Error bounds on the kinetic energy of cyanogen bromide

Cyanogen bromide, BrCN, is linear, in the order Br–C–N along z. It has Br–C = 1.79 Å and C–N = 1.16 Å. Ĥ is the Coulomb Hamiltonian of 16 electrons (32 more are frozen) in 11 orbitals: 9σ² 10σ² 11σ² 12σ² 4π⁴ 5π⁴ of Hartree–Fock (RHF) in cc-pVDZ, and the lowest 3 of the 4 virtual combinations closest to the STO-3G space. Its rounded integrals define a finite-basis problem, not the continuum one. Energies are in mEh, with totals counted from E(RHF) = −2664.673 Eh. The Fock levels are 9σ −1252 (53% on N), 10σ −1115 (75% on Br), 11σ −711 (55% on Br), 12σ −578 (83% on N), 4π −555 (41% on Br), 5π −446 (56% on Br), 13σ 217 (51% on Br) and 6π 289 (51% on C). Percentages are uncertified weights of orbitals on atoms and, below, of vectors in excitations i → a of the RHF determinant (only the largest are listed).

ψ is the lowest of 2377 ¹A₁ states (in C₂v), and A is the kinetic energy, ½Σp² over the 16 active electrons (in Eh). Operators are projected on these states. Enclose ⟨A⟩ in ψ from the means E, a and standard deviations σ, Δ of Ĥ, A in trial states φ: Ritz vectors in the Hartree–Fock determinant's Krylov spaces. A sharp floor under the second level may be used. Bounds are rounded outwards. Widths are taken from the printed bounds; other table entries, intermediate steps and diagnostics use unrounded values.

As an exception, ratios quoted in the text come from the printed numbers. Bounds on sin θ are rounded up, and the worst-case cos θ down.

The one-electron matrix of A has the rounded eigenvalues 1.28 (×2), 1.85, 2.04, 2.27 (×2), 2.31, 2.88 (×2), 3.49, 4.34. Filling the unrounded ones from either end with 8 pairs gives A₋ = 32.3 ≤ A ≤ A₊ = 45. Shell by shell, RHF gives 2×2.269 (9σ) + 2×3.215 (10σ) + 2×2.566 (11σ) + 2×2.079 (12σ) + 4×1.748 (4π) + 4×2.158 (5π) ≈ 35.88. The determinant's Δ² = 2×0.613² (10σ → 13σ) + 4×0.425² (4π → 6π) + 2×0.333² (12σ → 13σ) + 2×0.292² (11σ → 13σ) + 2×0.285² (9σ → 13σ) + 4×0.0818² (5π → 6π) ≈ 1.43², and its σ² = 409² is 25% 4π 5π → 6π², 20% 4π² → 6π² and 17% 5π² → 6π². The second ¹A₁ level (78% 5π → 6π), rounded down, is β = 269. A verified Cholesky factorization of Ĥ − β plus a rank-one term proves that only ψ lies below it (this step needs the whole matrix, and is not timed below).

Write ψ = φ cos θ + χ sin θ, with χ ⊥ φ. Any admixture of levels above β adds to the spread of φ's energy, so (Temple, Eckart) tan θ ≤ σ/(β − E), which for Krylov 2 is 162.6/(269 + 102.2): at worst, sin θ = 0.4013 and cos θ = 0.9159. If B ⪰ 0 has mean b in φ, Cauchy–Schwarz gives ⟨B⟩ ≥ ⟨ψ|B|φ⟩²/b ≥ (b cos θ − Δ sin θ)²/b for a positive bracket (Weinhold). Here a = 36.02 and Δ = 1.405. For B = A − 32.3 the bracket is 3.72×0.9159 − 1.405×0.4013 = 2.84, so ⟨A⟩ ≥ 32.3 + 2.84²/3.72 ≈ 34.4. For B = 45 − A the bracket is 8.98×0.9159 − 1.405×0.4013 = 7.66, so ⟨A⟩ ≤ 45 − 7.66²/8.98 ≈ 38.5.

The same steps for each trial state, with the milliseconds taken to find it, give:
φ | dimension | ms | E | σ | a | Δ | sin θ ≤ | lower | upper
RHF | 1 | <0.1 | 0.0 | 409 | 35.88 | 1.43 | 0.836 | 32.4 | 43.5
Krylov 2 | 2 | 12 | −102.2 | 163 | 36.02 | 1.41 | 0.402 | 34.4 | 38.5
Krylov 4 | 4 | 23 | −115.5 | 44.7 | 36.09 | 1.46 | 0.116 | 35.70 | 36.54
Krylov 6 | 6 | 36 | −116.5 | 19.9 | 36.10 | 1.47 | 0.0517 | 35.93 | 36.28
Krylov 8 | 8 | 48 | −116.7 | 7.72 | 36.10 | 1.47 | 0.0201 | 36.04 | 36.17
Krylov 12 | 12 | 71 | −116.7 | 2.00 | 36.105 | 1.48 | 0.00520 | 36.089 | 36.121
Krylov 16 | 16 | 99 | −116.7 | 0.310 | 36.1055 | 1.48 | 0.000803 | 36.1031 | 36.1079
Krylov 24 | 24 | 150 | −116.7 | 0.00225 | 36.105539 | 1.48 | 5.83×10⁻⁶ | 36.105521 | 36.105557

The RHF value, 35.8832392, is first excluded by Krylov 6, and Krylov 24 proves that correlation in this space raises ⟨A⟩ by 0.222281 to 0.222318 Eh. The width at Krylov 24 is 0.016% of 0.223, the distance from RHF's 35.883 to the uncertified true 36.106.

Diagonalization (uncertified) gives E₀ = −116.72 and ⟨A⟩ = 36.1055400, and locates the slack. For some of the trial states, the table compares the bound on sin θ that an exact E₀ would allow with the true value, and then shows what the error χ is made of and how much it changes ⟨A⟩:
φ | E − E₀ | Eckart's √((E − E₀)/(β − E₀)) | true sin θ | χ | cosine of χ and (A − a)φ | linear term, sin 2θ ⟨χ, Aφ⟩ | ⟨A⟩ − a
Krylov 2 | 14 | 0.20 | 0.11 | 58% doubles | 0.17 | 0.053 | 0.086
Krylov 4 | 1.2 | 0.057 | 0.040 | 57% doubles | 0.14 | 0.016 | 0.019
Krylov 6 | 0.20 | 0.023 | 0.016 | 51% singles | 0.11 | 0.0052 | 0.0058
Krylov 8 | 0.037 | 0.0099 | 0.0077 | 62% singles | 0.10 | 0.0023 | 0.0024
Krylov 12 | 0.0020 | 0.0023 | 0.0017 | 51% singles | 0.17 | 0.00082 | 0.00083

At Krylov 4, the bound on sin θ is 2.9 times the truth: it allows for an error only 386 above E₀, while the root-mean-square excitation is 1130. For Krylov 4, (A − a)φ is 71% singles and χ mainly doubles, and taking the two as parallel overstates the linear term 7.1-fold.

With Krylov 24's sin θ ≤ 5.83×10⁻⁶, other observables are bounded too:
observable | range | RHF | a | Δ | lower | upper
dipole moment μ_z, Σqz over all charges q, about the centre of nuclear charge (in D) | [−59.6, 34.2] | −3.2132 | −3.02196 | 7.05 | −3.02204 | −3.02187
electron repulsion, Σ1/r_ij over pairs of the 16 active electrons (in Eh) | [38.9, 54] | 40.66 | 40.512146 | 0.776 | 40.512136 | 40.512155

Varying Br–C, with new orbitals, Krylov 24 gives:
Br–C | β − E | σ | sin θ ≤ | range | a | Δ | lower | upper
1.60 Å | 380 | 0.00122 | 3.22×10⁻⁶ | [33.2, 46.3] | 36.827221 | 1.58 | 36.827210 | 36.827231
1.79 Å | 386 | 0.00225 | 5.83×10⁻⁶ | [32.3, 45] | 36.105539 | 1.48 | 36.105521 | 36.105557
2.10 Å | 288 | 0.0134 | 4.64×10⁻⁵ | [31.7, 43.9] | 35.58646 | 1.32 | 35.58633 | 35.58658
2.40 Å | 221 | 0.0505 | 0.000229 | [31.5, 43.2] | 35.4614 | 1.24 | 35.4608 | 35.4620
2.90 Å | 144 | 0.292 | 0.00204 | [31.5, 42.7] | 35.652 | 1.22 | 35.646 | 35.657

So ⟨A⟩ is lower at 2.40 Å than at any other value shown.